Ground-state bootstrap of an anharmonic well in a magnetic field

A spinless particle of unit mass and charge moves in ℝ², with ħ = 1, in a uniform field B = 0.5 across the plane. H = ½(p − A)² + V, with A = ½B(−y, x) and
  V = (x² + y²) + 0.5(x² + y²)² + 0.5(x² + y²)³ − x − x².
Bound the ground energy E₀ on both sides.

Bounds, including those on V and trial energies, are rounded outwards (lower ones down, upper ones up). Widths and growth factors come from the printed numbers.

Expanded,
  H = 0.5p_x² + 0.5p_y² − 0.25xp_y + 0.25yp_x + 0.5x⁶ + 1.5x⁴y² + 1.5x²y⁴ + 0.5y⁶ + 0.5x⁴ + x²y² + 0.5y⁴ + 0.03125x² + 1.03125y² − x.
Means are averaged over the symmetry y → −y with complex conjugation. The equations of motion are
  i[H, x] = p_x + 0.25y
  i[H, y] = p_y − 0.25x
  i[H, p_x] = 0.25p_y − 3x⁵ − 6x³y² − 3xy⁴ − 2x³ − 2xy² − 0.0625x + 1
  i[H, p_y] = −0.25p_x − 3x⁴y − 6x²y³ − 3y⁵ − 2x²y − 2y³ − 2.0625y
and stationarity gives
  O = y: ⟨p_y⟩ − 0.25⟨x⟩ = 0
  O = p_x: (4⟨p_y⟩ − 48⟨x⁵⟩ − 96⟨x³y²⟩ − 48⟨xy⁴⟩ − 32⟨x³⟩ − 32⟨xy²⟩ − ⟨x⟩ + 16)/16 = 0
  O = xy: ⟨xp_y⟩ + ⟨yp_x⟩ − 0.25⟨x²⟩ + 0.25⟨y²⟩ = 0
  O = xp_x: (16⟨p_x²⟩ + 4⟨xp_y⟩ + 4⟨yp_x⟩ − 48⟨x⁶⟩ − 96⟨x⁴y²⟩ − 48⟨x²y⁴⟩ − 32⟨x⁴⟩ − 32⟨x²y²⟩ − ⟨x²⟩ + 16⟨x⟩)/16 = 0
  O = yp_y: (16⟨p_y²⟩ − 4⟨xp_y⟩ − 4⟨yp_x⟩ − 48⟨x⁴y²⟩ − 96⟨x²y⁴⟩ − 48⟨y⁶⟩ − 32⟨x²y²⟩ − 32⟨y⁴⟩ − 33⟨y²⟩)/16 = 0
No operator lowers the ground energy, so ⟨O†[H, O]⟩ ≥ 0:
  O = x − iy: −⟨xp_y⟩ + ⟨yp_x⟩ + 0.25⟨x²⟩ + 0.25⟨y²⟩ + 1 ≥ 0
  O = p_x + ip_y: (−4⟨p_x²⟩ − 4⟨p_y²⟩ + 48⟨x⁵p_y⟩ − 48⟨x⁴yp_x⟩ + 96⟨x³y²p_y⟩ − 96⟨x²y³p_x⟩ + 48⟨xy⁴p_y⟩ − 48⟨y⁵p_x⟩ + 32⟨x³p_y⟩ − 32⟨x²yp_x⟩ + 32⟨xy²p_y⟩ − 32⟨y³p_x⟩ + ⟨xp_y⟩ − 33⟨yp_x⟩ − 16⟨p_y⟩ + 144⟨x⁴⟩ + 288⟨x²y²⟩ + 144⟨y⁴⟩ + 64⟨x²⟩ + 64⟨y²⟩ + 17)/16 ≥ 0
  O = p_x − ip_y: (4⟨p_x²⟩ + 4⟨p_y²⟩ − 48⟨x⁵p_y⟩ + 48⟨x⁴yp_x⟩ − 96⟨x³y²p_y⟩ + 96⟨x²y³p_x⟩ − 48⟨xy⁴p_y⟩ + 48⟨y⁵p_x⟩ − 32⟨x³p_y⟩ + 32⟨x²yp_x⟩ − 32⟨xy²p_y⟩ + 32⟨y³p_x⟩ − ⟨xp_y⟩ + 33⟨yp_x⟩ + 16⟨p_y⟩ + 144⟨x⁴⟩ + 288⟨x²y²⟩ + 144⟨y⁴⟩ + 64⟨x²⟩ + 64⟨y²⟩ + 17)/16 ≥ 0
  O = p_x − ix: (−32⟨p_x²⟩ + 8⟨xp_y⟩ − 8⟨yp_x⟩ − 96⟨x⁶⟩ − 192⟨x⁴y²⟩ − 96⟨x²y⁴⟩ + 176⟨x⁴⟩ + 224⟨x²y²⟩ + 48⟨y⁴⟩ + 94⟨x²⟩ + 32⟨y²⟩ + 32⟨x⟩ + 17)/32 ≥ 0
  O = p_y − iy: (−32⟨p_y²⟩ + 8⟨xp_y⟩ − 8⟨yp_x⟩ − 96⟨x⁴y²⟩ − 192⟨x²y⁴⟩ − 96⟨y⁶⟩ + 48⟨x⁴⟩ + 224⟨x²y²⟩ + 176⟨y⁴⟩ + 32⟨x²⟩ + 30⟨y²⟩ + 49)/32 ≥ 0
Products of x and p are Weyl-ordered.

The lowest Landau level and V ≥ −0.525, which a sum of squares proves, give E₀ ≥ −0.275. With mixed moments, H equals 1.51 + v†Gv, where the positive pivots of G's Gaussian elimination show that it is a sum of squares:
  v = (p_y, ip_x, iy³, ix²y, x³, iy, x, 1), G = [0.5, −0.052, −0.313, −0.568, 0, −0.896, −0.125, 0; −0.052, 0.5, 0, 0, 0.332, 0.125, 0.806, −0.218; −0.313, 0, 0.5, 0.75, −0.022, 0.25, 0.026, 0.0143; −0.568, 0, 0.75, 1.5, −0.039, 0.5, 0.048, 0.026; 0, 0.332, −0.022, −0.039, 0.5, 0.022, 0.25, 0; −0.896, 0.125, 0.25, 0.5, 0.022, 1.97025, 0.276, −0.014; −0.125, 0.806, 0.026, 0.048, 0.25, 0.276, 1.59525, −0.5; 0, −0.218, 0.0143, 0.026, 0, −0.014, −0.5, 0.192], pivots ≈ 0.50, 0.49, 0.30, 0.34, 0.28, 0.0084, 0.0045, 0.018
So E₀ ≥ 1.51.

By themselves, squares O†O with O above weight 3 add nothing, since their leading terms can't cancel. They count in the rows that impose both ⟨O†O⟩ ≥ 0 and ⟨O†[H, O]⟩ ≥ 0. The weights are 1 for x and y and 3 for each momentum. The table has the least and greatest ⟨H⟩ that the constraints allow, for all O up to a weight, from exactly checked semidefinite duals. The width between them is relative to E₀ − min V ≈ 2.17.

constraints | free moments | lower | upper | width | seconds
squares only | 27 | 1.610 | none | — | 0.02
both, weight 3 | 27 | 1.610 | 1.95 | 0.16 | 0.05
both, weight 4 | 48 | 1.635 | 1.6513 | 0.0075 | 0.2
both, weight 5 | 76 | 1.64710 | 1.64751 | 1.9×10⁻⁴ | 0.9
both, weight 6 | 106 | 1.6472595 | 1.6472639 | 2.0×10⁻⁶ | 3

A trial state with 46 oscillator states a mode gives E₀ ≤ 1.6472623. With constraints left out at weight 4, each bound's distance from the opposite end of the best interval, [1.6472595, 1.6472623], grows by the factor in brackets:

restriction | lower | upper
momenta appear in no product | 1.613 (×2.8) | 1.93 (×70)
no O above weight 3 mixes variables | 1.613 (×2.8) | 1.85 (×50)
⟨O†[H, O]⟩ ≥ 0 only to weight 3, stationarity kept | 1.623 (×2.0) | 1.6528 (×1.4)
⟨O†O⟩ only to weight 3 | 1.613 (×2.8) | 1.89 (×60)

With ⟨H⟩ at most the trial state's energy, the constraints bound other means, beside uncertified values.

mean of | certified at weight 4 | an optimum with squares only
L = xp_y − yp_x | [0.0093, 0.0167] | 0.014
x² + y² | [0.4700, 0.4782] | 0.48
x | [0.2200, 0.2293] | 0.23
x² − y² | [0.0719, 0.0795] | 0.072
(x² + y²)² | [0.403, 0.420] | 0.45

The trial states (x + iy)ᵐ exp(−(x² + y²)/4v) have energies
  m = 0: 0.25/v + 1.0625v + 4v² + 24v³ ≤ 1.813 at v = 0.21
  m = 1: 0.5/v − 0.25 + 2.125v + 12v² + 96v³ ≤ 3.859 at v = 0.18
At B = 0, weight 4 and a trial state put the ground energy in [1.621, 1.635], so the diamagnetic shift is in [0.0122, 0.0263]. In other fields, at weight 4:

B | E₀ | ⟨xp_y − yp_x⟩
0.25 | [1.625, 1.642] | [0.0028, 0.0102]
0.75 | [1.652, 1.668] | [0.0160, 0.0234]
1 | [1.676, 1.691] | [0.0229, 0.0304]